Two strictly correlated electrons in a double dot

In the continuous plane, the density ρ is a sum of normalized Gaussians ∝ exp(−a|r − R|²) with centres R on the z axis: weight 1 with a = 1 at z = 0 and weight 1 with a = 1 at z = 4. At distance d the two electrons repel with 1/d. V is the least mean repulsion of any plan, a joint distribution of their positions with density ρ.

Bounds on V are rounded outwards (lower ones down, upper ones up). Percentages come from the printed numbers.

Let s be the distance from the z axis. Each electron has ⟨z⟩ = 2, a variance of 4.50 in z, and ⟨s²⟩ = 0.500. The mean d² is at most 4(4.50 + 0.500), which would need a fixed centre of mass. As 1/d is falling and convex in d², V ≥ 0.2236, which misses by 4.9% of V (in percentages, the best upper bound below stands for V). Independent electrons would repel by 0.756 (uncertified).

Putting them on opposite sides of the axis keeps ρ and maximizes d² = (z − z′)² + (s + s′)², which leaves a transport problem in the half-plane of (z, s). On a mesh, a plan that pairs cells gives an upper bound. A bilinear Kantorovich potential with u(r) + u(r′) ≤ 1/d everywhere gives V ≥ ∫ρu. Both allow for the curvature of 1/d, at most 2/d³, inside the cells, and for the density beyond the mesh.
cells | V ≥ | V ≤ | gap/V | time
18×6 | 0.2259 | 0.2366 | 4.6% | 0.2 s
30×10 | 0.23304 | 0.23563 | 1.1% | 0.4 s
48×16 | 0.23456 | 0.23532 | 0.32% | 3 s
72×24 | 0.23490 | 0.23522 | 0.14% | 22 s
108×36 | 0.235024 | 0.235164 | 0.060% | 220 s

Moving the dots, with their shapes fixed (72×24 cells):
centres | V ≥ | V ≤
0, 1 | 0.5048 | 0.5067
0, 2 | 0.3914 | 0.3924
0, 6 | 0.1620 | 0.1623

The rest is uncertified, from the finest mesh. For an electron at a given z, the table has the density per unit length, the mean number to its left, its partner's mean position and distance, u on and off the axis, and half the Hartree potential on the axis, which an independent partner would give. Only the potentials' slopes are comparable.
z | per length | number to the left | partner's z | distance | u, s = 0 | u, s = 0.6 | ½v_H
−1 | 0.21 | 0.08 | 3.1 | 4.3 | 0.070 | 0.067 | 0.67
−0.5 | 0.44 | 0.24 | 3.6 | 4.3 | 0.097 | 0.093 | 0.90
0 | 0.56 | 0.50 | 4.0 | 4.3 | 0.124 | 0.120 | 1.01
0.5 | 0.44 | 0.76 | 4.4 | 4.2 | 0.151 | 0.146 | 0.93
1 | 0.21 | 0.92 | 4.8 | 4.2 | 0.178 | 0.172 | 0.74
1.5 | 0.06 | 0.98 | 5.1 | 4.2 | 0.205 | 0.197 | 0.60
2 | 0.02 | 1.00 | 1.9 | 4.2 | 0.231 | 0.219 | 0.55
2.5 | 0.06 | 1.02 | −1.1 | 4.2 | 0.205 | 0.196 | 0.60
3 | 0.21 | 1.08 | −0.8 | 4.2 | 0.178 | 0.172 | 0.74
3.5 | 0.44 | 1.24 | −0.4 | 4.2 | 0.151 | 0.146 | 0.93
4 | 0.56 | 1.50 | −0.03 | 4.3 | 0.124 | 0.120 | 1.01
4.5 | 0.44 | 1.76 | 0.4 | 4.3 | 0.097 | 0.093 | 0.90
5 | 0.21 | 1.92 | 0.9 | 4.3 | 0.070 | 0.067 | 0.67

The plan has a correlation coefficient of −0.80 along the axis and −0.91 across it. Its mean d² is 18.1084, against the limit of 20.0, and d has mean 4.25463 and spread 0.081. With 1.00 electrons below z = 2, both lie on one side of it with probability 8×10⁻⁵; the least possible is 0, and independence gives 0.50.